A two-dimensional exciton moving across a magnetic field

An electron and a hole with mass ratio m_h/m_e = 3 have pseudomomentum K = 0.125 across a field B = 0.5, which puts their guiding centres K/B = 0.25 apart. In units with reduced mass and Coulomb coupling 1, their relative motion has H = ½(p + A)² + (3/128)(x − 0.25)² + (3/128)y² − 1/r, with A = (−0.125y, 0.125x). Enclose E, the lowest level, in the 2D continuum.

Bounds, including intermediate ones, are rounded outwards (lower ones down, upper ones up). Gaps and percentages come from the printed numbers.

Expanded, H = H₀ − 1/r with H₀ = ½p² + 0.03125r² − (3/256)x + 0.125L_z + 3/2048. Its normal modes have Ω⁴ − (5/32)Ω² + 0.002197 = 0, or Ω = 0.125 and 0.375. So its spectrum starts at E₀ = 0.25.

By the diamagnetic inequality, 0.4985(p + A)² − 1/r ≥ −2/0.997. The rest of H is at least 0.011, so E ≥ −1.996. Giving 0.37p² to the attraction puts its level n = 1/2 at −2/0.74. Then H₀ − 0.37p² has Ω⁴ − 0.06375Ω² + 3.906e-7 = 0, or Ω = 0.002475 and 0.2525; and a classical minimum of −0.02710, so it's at least 0.100. Together, E ≥ −2.603. From above, the trial function e^(−λr) with n, m = 1/2, 0 has ⟨H⟩ ≈ 0.5λ² − 2λ + 0.001465 + (3/64)/λ², and λ = 2 gives E ≤ −1.986.

To prove E ≥ ε, show that H − ε has no negative eigenvalue. For a share t of the kinetic energy, write H − ε = [t(p² + λ²)/2 − 1/r] + W. The bracket is diagonal in the Sturmians, which are Coulomb functions with the common exponent λ and ⟨1/r⟩ = 1. Its entries are tλn − 1, with n = radial nodes + |m| + ½, so only the first few are negative. If W ≥ 0, then W ≥ WP(PWP)⁻¹PW for any projector P (Aronszajn), and with P on a few Sturmians that leaves a finite matrix. For one function φ, with w = ⟨s, Wφ⟩ on each Sturmian s, the determinant changes sign, so that one negative eigenvalue is lifted, if ⟨φ, Wφ⟩ + Σw²/(tλn − 1) < 0. Sturmians left out of a table have w = 0.

Take t = 0.74, λ = 2 and ε = −1.989. Then H₀ − 0.37p² has Ω⁴ − 0.06375Ω² + 3.9063e-7 = 0, or Ω = 0.0024755 and 0.25248; and a classical minimum of −0.027100, so it's at least 0.10037. That is at least ε + tλ²/2 = −0.509, so W ≥ 0. For the single Sturmian φ with n, m = 1/2, 0, which L_z annihilates,
  Wφ = [0.26/r − 0.00953515625 + 0.03125r² − (3/256)x]φ.
The table has each operator's element between s and φ at λ = 1. By scaling, w is their sum with the weights −0.00953515625/2 ≈ −0.00476758, 0.03125/2³ = 0.00390625 and −0.01171875/2² ≈ −0.00292969, plus 0.26 for s = φ.
s (n, m) | overlap | r² | x | w | tλn − 1 | w²/(tλn − 1)
1/2, 0 | 1/2 | 3/4 | 0 | 0.26055 | −0.26 | −0.26110
3/2, 0 | −1/2 | −9/4 | 0 | −0.0064053 | 1.22 | 3.36e-5
3/2, 1 | 0 | 0 | 3√2/8 | −0.0015537 | 1.22 | 1.98e-6
3/2, −1 | 0 | 0 | 3√2/8 | −0.0015537 | 1.22 | 1.98e-6
5/2, 0 | 0 | 9/4 | 0 | 0.0087891 | 2.7 | 2.86e-5
5/2, 1 | 0 | 0 | −√6/8 | 8.9703e-4 | 2.7 | 2.98e-7
5/2, −1 | 0 | 0 | −√6/8 | 8.9703e-4 | 2.7 | 2.98e-7
7/2, 0 | 0 | −3/4 | 0 | −0.0029297 | 4.18 | 2.05e-6
The last column and ⟨φ, Wφ⟩ = 0.26055 add up to −4.8e-4 < 0. That lifts the bracket's only negative entry, so E ≥ −1.989.

Now P takes all Sturmians with n ≤ N. The upper bound is Rayleigh–Ritz's in the same shells, with its own λ, and both are checked in interval arithmetic.
N | functions | λ | t | lower | upper | gap/binding | seconds, given λ
1/2 | 1 | 2 | 0.74 | −1.98708 | −1.98681 | 1.2e-4 | 0.02
3/2 | 4 | 2.2 | 0.74 | −1.9869749 | −1.986960 | 6.7e-6 | 0.03
5/2 | 9 | 2.5 | 0.679 | −1.98697158 | −1.9869682 | 1.5e-6 | 0.04
9/2 | 25 | 2 | 0.74 | −1.9869711014 | −1.9869710943 | 3.2e-9 | 0.03
The binding energy obeys 2.2369710943 ≤ E₀ − E ≤ 2.2369711014, and relative gaps use its lower end. The earlier lower bounds fall short of the best upper one by 0.40% (diamagnetic inequality), 28% (shared kinetic energy) and 0.091% (one-function projection).

Perturbation theory from −2 adds 0.0131836 at first order, and −1.51634e-4 (|m| = 0) and −1.12653e-5 (|m| = 1) at second order. Its total, −1.98697930, is below the best lower bound by 0.00037% of the binding energy.

The best Ritz function's moments (uncertified), with the first trial's in brackets, are ⟨1/r⟩ ≈ 4.02 (4.00), ⟨x²⟩ ≈ 0.183 (0.188), ⟨y²⟩ ≈ 0.183 (0.188), ⟨x⟩ ≈ 0.00182 (0) and ⟨L_z⟩ ≈ −5.73e-7 (0).

Varying K/B, which leaves E₀ the same:
K/B | binding at least | at most
0.025 | 2.2384 | 2.2385
0.15 | 2.2379 | 2.2380
0.25 | 2.2369 | 2.2370
0.325 | 2.2359 | 2.2360

The lowest level of H + gx is concave in g, and its slope is the mean ⟨x⟩. So the chords between lower bounds at ±g and E ≤ −1.9869710943 enclose that mean.
g | lower at g | lower at −g | mean ≥ | ≤
0.004 | −1.9869650656 | −1.9869796217 | 0.00150 | 0.00214
0.0004 | −1.9869703860 | −1.9869718416 | 0.001770 | 0.001869
0.00004 | −1.9869710287 | −1.9869711743 | 0.00164 | 0.00200
The exciton's velocity is dE/dK = 0.09375·(0.25 − ⟨x⟩), so 0.0232622 ≤ dE/dK ≤ 0.0232716, against 3/128 without the field.